The monomer–dimer gas on the body-centred cubic lattice with two types of bond

The infinite body-centred cubic lattice has a site at each integer (r₁,r₂,r₃). Sites that differ by (1,0,0), (0,1,0) or (0,0,1) share a bond of type 1, and those that differ by (1,1,1) share a bond of type 2. Dimers cover bonds, no two sharing a site, with activity 3z on type 1 and z on type 2, where z = 1/2. Bound the pressure p = lim (ln Z)/N per site.

Bounds are rounded outwards (lower ones down, upper ones up), and the gaps between them come from the printed numbers.

By Heilmann–Lieb the matching polynomial's roots are real, with squares x ≤ 4×19 = 76, as a path continues along bonds of total weight at most 19. So p is the mean of g(x) = ½ ln(1 + (1/2)x), whose derivatives alternate in sign. By Godsil, ⟨xᵏ⟩ counts closed walks of length 2k on the tree of self-avoiding paths, each outward step weighted by its activity over z.

From any site, the paths of 1, 2, … steps weigh 20, 344, 5924, 98552, 1646804, and the closed walks of 2, 4, … steps 20, 20² + 6×3×17 + 2×19 = 744, 20³ + 2×20×344 + 6×3×17² + 2×19² + 5924 = 33608, then 1671928 and 88119000.
With twelve rings of 4 bonds per cell, of total weight 432, the mean first departs from that on the tree of all non-reversing paths at k = 4: 1675384 − 8×432 = 1671928.

For k = 0, 1, …, the moments mₖ = ⟨xᵏ⟩ begin 1, 20, 744, 33608, 1671928, 88119000, 4826081472, 271640485920. The means of (76 − x)xᵏ begin 56, 776, 22936, 882280, 38947528, 1870962528.

A Gauss, Radau or Lobatto rule replaces the spectrum by a few weighted nodes with the same moments up to order K, fixing none, one or both ends of x's range as nodes. The others are the roots of a polynomial that is orthogonal under the weight which vanishes at those ends. The rule integrates a Hermite interpolant of g, whose remainder has one sign, so rules with a node at 0 give lower bounds and the others upper bounds.
K = 1: Lobatto gives (14/19) g(0) + (5/19) g(76), so p ≥ 0.482.
   Gauss gives g(20), so p ≤ 1.199.
K = 2: Radau gives (43/93) g(0) + (50/93) g(186/5), so p ≥ 0.799.
   Radau gives (392/435) g(97/7) + (43/435) g(76) ≈ 0.933 + 0.181, so p ≤ 1.114.
K = 3: Lobatto gives 0.3914 g(0) + 0.5653 g(2867/97) + 0.04331 g(76) ≈ 0 + 0.780 + 0.079, so p ≥ 0.859.
   Gauss, from the roots of 43x² − 2341x + 14828, gives 0.6814 g(7.318) + 0.31860 g(47.124) ≈ 0.5243 + 0.5100, so p ≤ 1.035.
K = 4: Radau, from the roots of 3707x² − 263569x + 3575524, gives 0.2971 g(0) + 0.49568 g(18.250) + 0.20726 g(52.850) ≈ 0 + 0.57375 + 0.34317, so p ≥ 0.916.
   Radau, from the roots of 205x² − 9498x + 47653, gives 0.6111 g(5.724) + 0.3689 g(40.61) + 0.02003 g(76) ≈ 0.413 + 0.564 + 0.037, so p ≤ 1.014.
K = 5: Lobatto, from the roots of x² − 62.9760x + 724.403, gives 0.2658 g(0) + 0.47073 g(15.15) + 0.25394 g(47.83) + 0.0095328 g(76) ≈ 0 + 0.506 + 0.408 + 0.017, so p ≥ 0.931.
   Gauss, from the roots of 265538x³ − 23342061x² + 499051521x − 1538738140, gives 0.4942 g(3.695) + 0.3620 g(27.80) + 0.1438 g(56.41) ≈ 0.259 + 0.489 + 0.243, so p ≤ 0.991.

Gaps are relative to the last row's midpoint, p ≈ 0.965.
K | p ≥ | p ≤ | gap/p
6 | 0.948 | 0.984 | 3.7%
7 | 0.952 | 0.975 | 2.4%
8 | 0.958 | 0.973 | 1.6%
9 | 0.9602 | 0.9692 | 0.93%
These rules and 9 exact moments took 2 s. The Mayer series begins 5 − 93/2 + 4201/6 − 208991/16 ≈ −12403, with growing terms. Over a range of z, K = 8 gives:
z | p ≥ | p ≤
1/8 | 0.51173 | 0.51236
1/4 | 0.7200 | 0.7238
1/2 | 0.958 | 0.973
1 | 1.217 | 1.254
2 | 1.490 | 1.560
5 | 1.860 | 1.991

The covered share of the sites is ρ = ⟨zx/(1 + zx)⟩. Its derivatives in x alternate too, and the rules without the top node are Padé approximants. These are the first few.
ρ ≤ 20z/(1 + 20z) ≤ 0.9091
ρ ≥ 100z/(5 + 186z) ≥ 0.5102
ρ ≤ (860z + 14828z²)/(43 + 2341z + 14828z²) ≤ 0.8408
ρ ≥ (74140z + 2513372z²)/(3707 + 263569z + 3575524z²) ≥ 0.6464
K = 9 gives 0.727 ≤ ρ ≤ 0.759. The Bethe approximation, which ignores rings, gives p ≈ 0.9636, and that is not excluded by the bounds.